Closed-form bounds for a C₂₃H₁₇ radical with four hexagons in the Hubbard model

The molecule is C₂₃H₁₇, with the SMILES [CH](c1ccccc1)c1ccc2cccc(-c3ccccc3)c2c1. Its 23 carbons, numbered in that order, have one π orbital each, and the 26 bonds are 1–2–…–7, 8–9–…–21, 22–23, 1–8, 2–7, 8–23, 11–22, 15–22 and 16–21. The Hamiltonian is H = −t Σ hᵢⱼ + U Σ nᵢ↑nᵢ↓, where hᵢⱼ = Σσ (c†ᵢσ cⱼσ + h.c.) hops along a bond. Here t = 1 and U = 12, so energies are in units of t.

We bracket E₀, the lowest energy of this finite lattice model with 23 π electrons, from the bond graph and its spectrum. Working figures are rounded, while bounds come from interval arithmetic.

Bounds are rounded outwards (lower ones down, upper ones up), and working figures to the nearest. Gaps and percentages come from the printed bounds, and a percentage after “at least” is rounded down.

The graph is bipartite, with the 12 atoms 1, 3, 5, 7, 9, 11, 13, 15, 17, 19, 21 and 23 on one sublattice and 11 on the other, so by Lieb's theorem the ground state has spin 1/2. Its adjacency matrix A has one zero eigenvalue, and the others are ±x, where y = x² solves y¹¹ − 26y¹⁰ + 290y⁹ − … − 392 = 0. So x = 2.43871, 2.18029, 2.04346, 1.74680, 1.45903, 1.27654, 1 (four times) and 0.56009. Dropping the repulsion gives E₀ ≥ −2Σx ≥ −31.410.

At half filling the repulsion equals 6Σ(nᵢ − 1)². Give each atom all of its repulsion and half of each hop. Its d neighbours act as one orbital with hopping √d/2, so that star's lowest energy is 3 − √(9 + d). With 17 of degree 2 and six of degree 3, E₀ ≥ −17×0.3167 − 6×0.4642 = −8.1691.

Langer and Mattis's bound splits H − 69 by spin, into two copies of Tσ + 3Σsᵢ(nᵢσ − ½), where Tσ is one spin's hopping and sᵢ = 2nᵢ,−σ − 1 = ±1 is conserved. With s the diagonal matrix of those signs, each is at least −½tr√(A² + 9 − 3(As + sA)). Changing sign on one sublattice reverses only the last term, so by concavity it can be dropped:
E₀ ≥ 69 − tr√(A² + 9) ≈ 69 − 2(3.8662 + 3.7086 + 3.6298 + 3.4715 + 3.3360 + 3.2603 + 4×3.1623 + 3.0518) − 3 = −7.9468, and the certified bound is E₀ ≥ −7.947.

Counting closed walks avoids the eigenvalues. From tr A² = 52, Jensen's inequality gives E₀ ≥ 69 − 23√(52/23 + 9) ≥ −8.182. The graph has 26 bonds, 35 two-bond paths, 47 three-bond paths, six three-armed stars and four 6-cycles, so tr A⁴ = 2×26 + 4×35 = 192 and tr A⁶ = 2×26 + 12×35 + 6×47 + 12×6 + 12×4 = 874. The Gauss rule with these moments of y = x² has nodes at the roots of 856y² − 5059y + 4292, 1.0268 and 4.8833, with weights 15.6399 and 7.3601. It can only overestimate √(y + 9), whose fourth derivative is negative, so E₀ ≥ −7.948, which recovers 99.6% of the 0.235 that Jensen lost.

For upper bounds, let the two spins fill the negative levels of −A with opposite staggered potentials ±Δ. At Δ = 5.8, with ω = √(x² + Δ²), each eigenvalue ±x contributes −x²/ω to the hopping energy and Δ/ω to the total staggered moment.

x | eigenvalues | ω | x²/ω | Δ/ω
2.43871 | 2 | 6.29184 | 0.94524 | 0.92183
2.18029 | 2 | 6.19626 | 0.76718 | 0.93605
2.04346 | 2 | 6.14945 | 0.67904 | 0.94317
1.74680 | 2 | 6.05734 | 0.50374 | 0.95752
1.45903 | 2 | 5.98070 | 0.35594 | 0.96979
1.27654 | 2 | 5.93882 | 0.27439 | 0.97662
1.00000 | 8 | 5.88558 | 0.16991 | 0.98546
0.56009 | 2 | 5.82698 | 0.05384 | 0.99537
0.00000 | 1 | 5.80000 | 0.00000 | 1.00000

The hopping energy is −8.51802, and the moment per atom is m = 0.968886. Each atom's double occupancy is (1 − mᵢ²)/4, and uneven moments only lower the total, so this spin-density wave's repulsion is at most 69(1 − m²) ≈ 4.22693, and E₀ ≤ −4.291.

A product of singlets puts the six-electron ground state on the hexagons {2, 3, 4, 5, 6, 7}, {8, 9, 10, 11, 22, 23} and {16, 17, 18, 19, 20, 21} (at most −1.3998 each) and the two-electron one on 12–13 and 14–15 (6 − √40 = −0.3246 each), and leaves one electron on atom 1. The other six bonds average to zero, so E₀ ≤ −4.848.

With the product of singlets, −7.947 ≤ E₀ ≤ −4.848, a gap of 64% of that state's binding energy from separate atoms. A matrix-product state of bond dimension 200 reaches −5.663, so at least 26% of that gap is on the upper side. Redoing the closed-form constructions at other U gives:

U | E₀ ≥ | ≤ spin-density wave | ≤ product of singlets | gap to the best of these
0.5 | −28.803 | −28.540 | −25.356 | 0.92%
1 | −26.474 | −25.676 | −22.926 | 3.1%
2 | −22.567 | −20.013 | −18.700 | 13%
4 | −17.032 | −12.005 | −12.662 | 35%
8 | −10.994 | −6.360 | −7.088 | 55%
16 | −6.170 | −3.231 | −3.673 | 68%